A two-electron quantum dot, between two solvable couplings

Two electrons in ℝ² have H = ½(p₁² + p₂² + r₁² + r₂²) + V in oscillator units, with V = 11/r at distance r. In effective atomic units that is ω = 1/121. E is the lowest level with relative angular momentum 2 (a singlet) and an unexcited centre of mass.

Bounds are rounded outwards (lower ones down, upper ones up), and λ's fraction of the way between the solvable couplings is rounded down. Relative errors come from the printed numbers.

Write the state as f(r) times the free r² exp(−r²/4). On f, H = 4 + K + V, and means ⟨…⟩ have the weight r⁵ exp(−r²/2). Here Krᵏ = k rᵏ − k(k + 4) rᵏ⁻². With V = λ/r and ε = E − 4, f = Σcₖrᵏ needs k(k + 4)cₖ = λcₖ₋₁ + (k − 2 − ε)cₖ₋₂, with c₀ = 1.

To end at degree 4 the series needs ε = 4, and then c₁ = (1/5)λ, c₂ = −1/3 + (1/60)λ², c₃ = −(2/45)λ + (1/1260)λ³, c₄ = 1/48 − (7/2880)λ² + (1/40320)λ⁴ and c₅ = (47/32400)λ − (13/181440)λ³ + (1/1814400)λ⁵. The largest zero of c₅, λ² = 65 + √1593, λ ≈ 10.2427, gives the nodeless ground state f ≈ 1 + 2.049r + 1.415r² + 0.3976r³ + 0.03882r⁴.

To end at degree 5 the series needs ε = 5, and then c₁ = (1/5)λ, c₂ = −5/12 + (1/60)λ², c₃ = −(73/1260)λ + (1/1260)λ³, c₄ = 5/128 − (17/5040)λ² + (1/40320)λ⁴, c₅ = (6247/1814400)λ − (1/9072)λ³ + (1/1814400)λ⁵ and c₆ = −1/1536 + (12367/108864000)λ² − (7/3110400)λ⁴ + (1/108864000)λ⁶. The largest zero of c₆, λ ≈ 13.3274, gives likewise f ≈ 1 + 2.665r + 2.544r² + 1.107r³ + 0.2224r⁴ + 0.01669r⁵.

ε(λ) is concave, being a minimum of linear functions, and λ = 11 lies at least 0.24550 of the way from 10.2427 to 13.3274, so ε ≥ 4 + 0.24550 ≥ 4.2455. The two exact states, used as trial states, give the tangents 4 + 0.7573 × 0.33507 ≤ 4.2538 and 5 − 2.3274 × 0.31410 ≤ 4.2690, whose slopes are their means of 1/r. The chord can be rescaled. Give the first problem 0.76 of the relative kinetic energy and 0.732 of the trap, and the second the rest. They use 10.2427(0.76³ × 0.732)^¼ + 13.3274(0.24³ × 0.268)^¼ ≈ 10.9998 of λ, so ε ≥ 7√(0.76 × 0.732) + 8√(0.24 × 0.268) − 3 ≥ 4.2499.

At λ = 11 itself, take ε = 4.243, the best from a scan, and stop at degree 5, working with exact coefficients and rounding only for display:
f ≈ 1 + 2.2r + 1.6631r² + 0.53140r³ + 0.066096r⁴ + 0.0014784r⁵
(K + V − 4.243)f ≈ 0.0002009r⁴ + 0.001119r⁵.
Both are positive, so Barta gives ε ≥ 4.243.
With 4.291 and degree 4:
f ≈ 1 + 2.2r + 1.6591r² + 0.52427r³ + 0.061439r⁴
(K + V − 4.291)f ≈ −0.001011r³ − 0.01788r⁴.
Their signs differ everywhere, so the mean energy is lower and ε ≤ 4.291.

⟨Krᵏ⟩ = 0 and ⟨r⟩ = μ = (15/8)√(π/2) ≈ 2.349964 give ⟨r²⟩ = 6, ⟨r³⟩ = 7μ, ⟨r⁴⟩ = 48, ⟨r⁵⟩ = 63μ, ⟨r⁶⟩ = 480, ⟨r⁷⟩ = 693μ and ⟨r⁸⟩ = 5760, and so on. So Barta's unrounded f has ⟨f²⟩ ≈ 1159.8, mean 4.243 + 0.008618018 and variance 2.1216×10⁻⁵. The series ends at degree 6 with one change of sign at λ ≈ 10.78, where the second level is therefore at least 6, and it rises with λ, so Temple subtracts 2.1216×10⁻⁵/(6 − 4.251618018).

Against the estimate ε ≈ 4.25160637 from 14 powers:
method | ε | relative error
chord | ≥ 4.2455 | 0.14%
rescaled chord | ≥ 4.2499 | 0.040%
series of degree 5 | ≥ 4.243 | 0.20%
Temple | ≥ 4.25160588 | 1.2×10⁻⁵%
better tangent | ≤ 4.2538 | 0.052%
series of degree 4 | ≤ 4.291 | 0.93%
mean of Barta's f | ≤ 4.251619 | 0.00030%
Hence 8.25160588 ≤ E ≤ 8.251619.